Two electrons on a 4-sphere, between two solvable couplings

Two electrons on the surface of a 4-sphere in ℝ⁵ have H = −½(∇₁² + ∇₂²) + V, with V = 30/r along the chord r, for unit radius. For a radius of 30 bohr the energy is E/900 hartree. E is the lowest level of symmetry ³Pᵉ, whose states are functions of r times x₁y₂ − x₂y₁.

Bounds are rounded outwards (lower ones down, upper ones up), and λ's fraction of the way between the solvable couplings is rounded down. Relative errors come from the printed numbers.

Write the state as f(r) times the free state with orbital momenta 1 and 1. On f, H = 4 + K + V, and means ⟨…⟩ have the weight r⁵(4 − r²)² on [0, 2]. Here Krᵏ = ¼k(k + 10) rᵏ − k(k + 4) rᵏ⁻². With V = λ/r and ε = E − 4, f = Σcₖrᵏ needs k(k + 4)cₖ = λcₖ₋₁ + [¼(k − 2)(k + 8) − ε]cₖ₋₂, with c₀ = 1.

To end at degree 5 the series needs ε = 75/4, and then c₁ = (1/5)λ, c₂ = −25/16 + (1/60)λ², c₃ = −(127/560)λ + (1/1260)λ³, c₄ = 1275/2048 − (123/8960)λ² + (1/40320)λ⁴, c₅ = (63643/1075200)λ − (187/403200)λ³ + (1/1814400)λ⁵ and c₆ = −1615/32768 + (133753/64512000)λ² − (67/6912000)λ⁴ + (1/108864000)λ⁶. The largest zero of c₆, λ ≈ 27.78166, gives the nodeless ground state f ≈ 1 + 5.556r + 11.30r² + 10.72r³ + 4.802r⁴ + 0.8210r⁵.

To end at degree 6 the series needs ε = 24, and then c₁ = (1/5)λ, c₂ = −2 + (1/60)λ², c₃ = −(25/84)λ + (1/1260)λ³, c₄ = 9/8 − (251/13440)λ² + (1/40320)λ⁴, c₅ = (601/5040)λ − (403/604800)λ³ + (1/1814400)λ⁵, c₆ = −3/16 + (6169/1209600)λ² − (79/5184000)λ⁴ + (1/108864000)λ⁶ and c₇ = −(71/6720)λ + (1891/16934400)λ³ − (47/199584000)λ⁵ + (1/8382528000)λ⁷. The largest zero of c₇, λ ≈ 36.22160, gives likewise f ≈ 1 + 7.244r + 19.87r² + 26.94r³ + 19.31r⁴ + 7.017r⁵ + 1.017r⁶.

ε(λ) is concave, being a minimum of linear functions, and λ = 30 lies at least 0.26283 of the way from 27.78166 to 36.22160, so ε ≥ 75/4 + 0.26283 × 21/4 ≥ 20.129. The two exact states, used as trial states, give the tangents 75/4 + 2.21834 × 0.629081 ≤ 20.1456 and 24 − 6.2216 × 0.615716 ≤ 20.1693, whose slopes are their means of 1/r.

At λ = 30 itself, take ε = 20.11, the best from a scan, and stop at degree 6, working with exact coefficients and rounding only for display:
f ≈ 1 + 6r + 13.324r² + 14.075r³ + 7.3197r⁴ + 1.6396r⁵ + 0.074386r⁶
(K + V − 20.11)f ≈ 0.001781r⁵ + 0.2894r⁶.
Both are positive, so Barta gives ε ≥ 20.11.
With 20.3 and degree 5:
f ≈ 1 + 6r + 13.308r² + 13.998r³ + 7.1756r⁴ + 1.5021r⁵
(K + V − 20.3)f ≈ −0.1441r⁴ − 2.328r⁵.
Their signs differ everywhere, so the mean energy is lower and ε ≤ 20.3.

⟨Krᵏ⟩ = 0 and ⟨r⟩ = 320/231 give ⟨r²⟩ = 2, ⟨r³⟩ = 1280/429, ⟨r⁴⟩ = 32/7, ⟨r⁵⟩ = 1024/143, ⟨r⁶⟩ = 80/7, ⟨r⁷⟩ = 4096/221 and ⟨r⁸⟩ = 640/21, and so on. So Barta's unrounded f has ⟨f²⟩ ≈ 19840, mean 20.11 + 0.0310822 and variance 8.91×10⁻⁵. The series ends at degree 6 with one change of sign at λ ≈ 23.15, where the second level is therefore at least 24, and it rises with λ, so Temple subtracts 8.91×10⁻⁵/(24 − 20.1410822).

Against the estimate ε ≈ 20.14107200 from 14 powers:
method | ε | relative error
chord | ≥ 20.129 | 0.060%
series of degree 6 | ≥ 20.11 | 0.15%
Temple | ≥ 20.141059 | 6.5×10⁻⁵%
better tangent | ≤ 20.1456 | 0.022%
series of degree 5 | ≤ 20.3 | 0.79%
mean of Barta's f | ≤ 20.141083 | 5.5×10⁻⁵%
Hence 24.141059 ≤ E ≤ 24.141083.